Borromean windows of AABC and its parts, in two-Yukawa wells

Particles move in the three-dimensional continuum at zero total momentum, with H = Σkᵢpᵢ² + gΣxᵢⱼ v(rᵢⱼ), p = −i∇ and v(r) = exp(−2r)/r − exp(−r)/r. Here k = ħ²/2m is 1/10 for A, 1 for B and 1/10 for C, and x is 0.091 for AA, 1 for AB, 0.15 for AC and 1 for BC. Like particles are bosons. For AAB, AAC, ABC and AABC, numbered as written, bound the critical g above which H has negative spectrum. Which can be bound while none of their parts is?

Bounds are rounded outwards (lower ones down, upper ones up), which can only narrow a proved window. The table's ratios come from the printed bounds, and are also rounded outwards.

Counting nodes at zero energy shows that p² + gv first binds at g₀ ∈ [2.9232, 2.9233]. So a pair binds at g₀(kᵢ + kⱼ)/x, which is in [6.424, 6.425] for AA, [3.215, 3.216] for AB, [3.897, 3.898] for AC and [3.215, 3.216] for BC.
If the kinetic energy T is at least Σaᵢⱼpᵢⱼ², with each pᵢⱼ conjugate to rᵢⱼ, then H ≥ 0 for g ≤ g₀ min(a/x). The naive shares (kᵢ + kⱼ)/(number of bodies − 1) drop each pair's overall motion, and Hall and Post's (kᵢ + kⱼ)(mᵢ + mⱼ)/Σm do not. Better still, take a simplex with squared edges Dᵢⱼ, put (Dⱼₗ − Dᵢₗ)/2Dᵢⱼ of each spectator's pₗ into pᵢⱼ, match T whenever pᵢ = −pⱼ and the rest vanish, and tune D until a is nearly proportional to x. Shares and their equations are exact rationals, used unrounded, and decimals of a/x are rounded down. In the other direction, a trial state has negative energy above g = ⟨T⟩/⟨−Σxv⟩.

AAB. For AA and AB, the naive a/x = (1.098, 11/20) gives 1.607, and Hall and Post's (2.093, 0.5761) gives 1.684. Edges D₁₂ = 23 and D₁₃ = 38 give p₁₂ = (p₁ − p₂)/2 and p₁₃ = (p₁ − p₃)/2 + (15/76)p₂. Matching needs
a₁₂ + 0.1832 a₁₃ ≈ 0.2
(1/4) a₁₂ + 1.4863 a₁₃ ≈ 1.1
so T ≈ 0.06649 p₁₂² + 0.7289 (p₁₃² + p₂₃²). Now a/x ≥ (0.7306, 0.7288), and nothing binds up to 2.130. A Gaussian with ⟨r²⟩ ≈ (5.30, 8.53) has ⟨T⟩ ≤ 0.4129 and ⟨Σxv⟩ ≤ −0.1269, so its energy is negative from g = 3.254.

AAC. For AA and AC, the naive a/x = (1.098, 2/3) gives 1.948, and Hall and Post's (1.465, 8/9) gives 2.598. Edges D₁₂ = 25 and D₁₃ = 21 give p₁₂ = (p₁ − p₂)/2 and p₁₃ = (p₁ − p₃)/2 − (2/21)p₂. Matching needs
a₁₂ + 0.7086 a₁₃ ≈ 0.2
(1/4) a₁₂ + 1.1638 a₁₃ ≈ 0.2
so T ≈ 0.09227 p₁₂² + 0.1520 (p₁₃² + p₂₃²). Now a/x ≥ (1.013, 1.013), and nothing binds up to 2.961. A Gaussian with ⟨r²⟩ ≈ (9.42, 7.98) has ⟨T⟩ ≤ 0.1078 and ⟨Σxv⟩ ≤ −0.02385, so its energy is negative from g = 4.520.

ABC. For AB, AC and BC, the naive a/x = (11/20, 2/3, 11/20) gives 1.607, and Hall and Post's (0.5761, 1.269, 0.5761) gives 1.684. Edges D₁₂ = 21, D₁₃ = 11 and D₂₃ = 21 give p₁₂ = (p₁ − p₂)/2 + (5/21)p₃, p₁₃ = (p₁ − p₃)/2 and p₂₃ = (p₂ − p₃)/2 − (5/21)p₁. Matching needs
a₁₂ + (1/4) a₁₃ + 0.5448 a₂₃ ≈ 1.1
0.0686 a₁₂ + a₁₃ + 0.0686 a₂₃ ≈ 0.2
0.5448 a₁₂ + (1/4) a₁₃ + a₂₃ ≈ 1.1
so T ≈ 0.6951 p₁₂² + 0.1046 p₁₃² + 0.6951 p₂₃². Now a/x ≥ (0.6951, 0.6975, 0.6951), and nothing binds up to 2.031. A Gaussian with ⟨r²⟩ ≈ (8.84, 4.94, 8.84) has ⟨T⟩ ≤ 0.4017 and ⟨Σxv⟩ ≤ −0.1290, so its energy is negative from g = 3.114.

AABC. For AA, AB, AC and BC, the naive a/x = (0.7326, 11/30, 4/9, 11/30) gives 1.071, and Hall and Post's (1.417, 0.3903, 0.8602, 0.3903) gives 1.140. Edges D₁₂ = 51, D₁₃ = 82, D₁₄ = 47 and D₃₄ = 80 give p₁₂ = (p₁ − p₂)/2, p₁₃ = (p₁ − p₃)/2 + (31/164)p₂ + (33/164)p₄, p₁₄ = (p₁ − p₄)/2 − (2/47)p₂ − (1/47)p₃ and p₃₄ = (p₃ − p₄)/2 − (7/32)(p₁ + p₂). Matching needs
a₁₂ + 0.1934 a₁₃ + 0.5887 a₁₄ ≈ 0.2
(1/4) a₁₂ + 1.4748 a₁₃ + 0.2722 a₁₄ + 0.5166 a₃₄ ≈ 1.1
(1/4) a₁₂ + 0.0894 a₁₃ + 1.2093 a₁₄ + 0.0791 a₃₄ ≈ 0.2
0.9834 a₁₃ + 0.4584 a₁₄ + a₃₄ ≈ 1.1
so T ≈ 0.04924 p₁₂² + 0.5344 (p₁₃² + p₂₃²) + 0.08053 (p₁₄² + p₂₄²) + 0.5376 p₃₄². Now a/x ≥ (0.5410, 0.5343, 0.5368, 0.5375), and nothing binds up to 1.561. A Gaussian with ⟨r²⟩ ≈ (5.85, 9.04, 5.46, 8.87) has ⟨T⟩ ≤ 0.4879 and ⟨Σxv⟩ ≤ −0.2035, so its energy is negative from g = 2.398.

Sums of correlated Gaussians (their number and time in brackets) give upper bounds. The last column is the critical g relative to the g at which one of the cluster's pairs first binds, so it is at most 1.
cluster | critical g ≥ | ≤, small basis | ≤, large basis | ratio
AAB | 2.130 | 2.572 (8, 0.2 s) | 2.561 (32, 3.0 s) | [0.662, 0.797]
AAC | 2.961 | 3.542 (8, 0.2 s) | 3.512 (32, 2.2 s) | [0.759, 0.902]
ABC | 2.031 | 2.478 (8, 0.2 s) | 2.448 (32, 1.7 s) | [0.631, 0.762]
AABC | 1.561 | 2.016 (10, 0.6 s) | 2.003 (48, 14 s) | [0.485, 0.624]
AAB is bound with no bound part for 2.561 < g ≤ 3.215. AAC is bound with no bound part for 3.512 < g ≤ 3.897. ABC is bound with no bound part for 2.448 < g ≤ 3.215. AABC is bound with no bound part for 2.003 < g ≤ 2.031.